A ±J spin glass on the square lattice, repeating every 24 sites

The infinite square lattice consists of the integer points (x, y), with metric R² = x² + y². Spins σ = ±1 have H = −Σ J σσ′, with bonds on the pairs at R² = 1. The couplings have periods (6,0) and (0,4). Counting x from 0 along each row, the rows y = 0 to 3 of a cell are abcdef, ghijkl, mnopqr, stuvwx. Two letters name a bond, which may cross into the next cell. Unless listed, J = 1.

Sample 1: J = −1 on ci, ef, fl, gl, ij, jk, qw.
Sample 2: J = −1 on ag, bc, bh, bt, ef, hn, ij, jp, pq, pv, qw.
Sample 3: J = −1 on af, cd, ci, dj, fx, hi, hn, jp, mn, no, ou, pv, st, uv.
Sample 4: J = −1 on ab, ag, bt, ef, ew, fl, gh, gl, kl, ms, no, nt, pv, sx, uv.

Bound each sample's ground-state energy per cell, E₀, over all configurations of the infinite lattice.

Per cell, E = −S + 2W, where S is the sum of the strengths |J|, and W is that sum over the broken (positive) terms. A loop with a negative product of J is frustrated: it must break a bond. If such loops are weighted so that those through each term add to at most its strength, their total weight is at most W. Those tried here repeat no letter, and loops must close in the infinite lattice.

Sample 1 has S = 48. Its shortest candidates have 4 terms (bcih, dekj, efxw, glrm, ijpo, jkqp, pqwv, qrxw), and the best weights give W ≥ 6. Breaking bc, ef, gl, ij, jk, qw in every cell would pay for these, but gives aflrmg no break. Allowing up to 6, 8 terms (30, 112 candidates) gives 19/3, 7.
The certificate puts weight 1 on bcih, dekj, efxw, ijpo, pqwv, aflrxsmg, ghnmrqkl. So E₀ ≥ −48 + 2·7 = −34.
Setting σ = +1 on the whole cell breaks ci, ef, fl, gl, ij, jk, qw, so W = 7 and E₀ = −34. The shortest loops proved 86% of W. A ground state can break terms with spare strength only at zero density, and here these are ab, as, bt, cd, cu, dv, no, nt, ou, st, tu, uv.

Sample 2 has S = 48. Its shortest candidates have 4 terms (abts, aflg, cdji, eflk, efxw, ghnm, hion, opvu, pqwv, qrxw), and the best weights give W ≥ 6. Breaking ab, cd, fl, hn, pv, wx in every cell would pay for these, but gives aghbts no break. Allowing up to 6, 8 terms (38, 132 candidates) gives 20/3, 7.
The certificate puts weight 1 on cdji, eflk, hion, opvu, qrxw, aghbcuts, abtnmsxf. So E₀ ≥ −48 + 2·7 = −34.
Setting σ = +1 only on b, p breaks ab, ag, ef, hn, ij, op, qw, so W = 7 and E₀ = −34. The shortest loops proved 86% of W. Strength is spare on de, dv, ew, gl, gm, jk, jp, kq, lr, mr, pq, vw.

Sample 3 has S = 48. Its shortest candidates have 4 terms (abts, aflg, cdji, dekj, efxw, hion, ijpo, jkqp, opvu, pqwv), and the best weights give W ≥ 7. Breaking ab, af, ef, hi, ij, jk, pv in every cell would pay for these, but gives aghbts no break. Allowing up to 6, 8, 10 terms (34, 128, 464 candidates) gives 7, 7, 8.
The certificate puts weight 1 on cdji, hion, jkqp, opvu, aflrmg, abcutnms, defxrqwv, bhglkewxst. So E₀ ≥ −48 + 2·8 = −32.
Setting σ = −1 only on a, b, c, g, h, j, n, t, u breaks as, fx, gl, gm, hn, ij, jk, pv, so W = 8 and E₀ = −32. The shortest loops proved 88% of W.

Sample 4 has S = 48. Its shortest candidates have 4 terms (abhg, aflg, afxs, bcut, cdvu, dewv, eflk, ghnm, glrm, hion, klrq, pqwv), and the best weights give W ≥ 7.
The certificate puts weight 1 on abhg, afxs, cdvu, eflk, glrm, hion, pqwv. So E₀ ≥ −48 + 2·7 = −34.
Setting σ = +1 only on a, f, g, m, n, v, and reversing all spins with each step of (0,4), breaks ag, cu, hn, kl, mr, sx, vw, so W = 7 and E₀ = −34. Strength is spare on bc, bt, ci, de, dj, ew, ij, jk, jp, kq, mn, ms, nt, op, ou, qr, rx, st, tu, wx.

All this took 0.3 s, with the cell's loops already listed.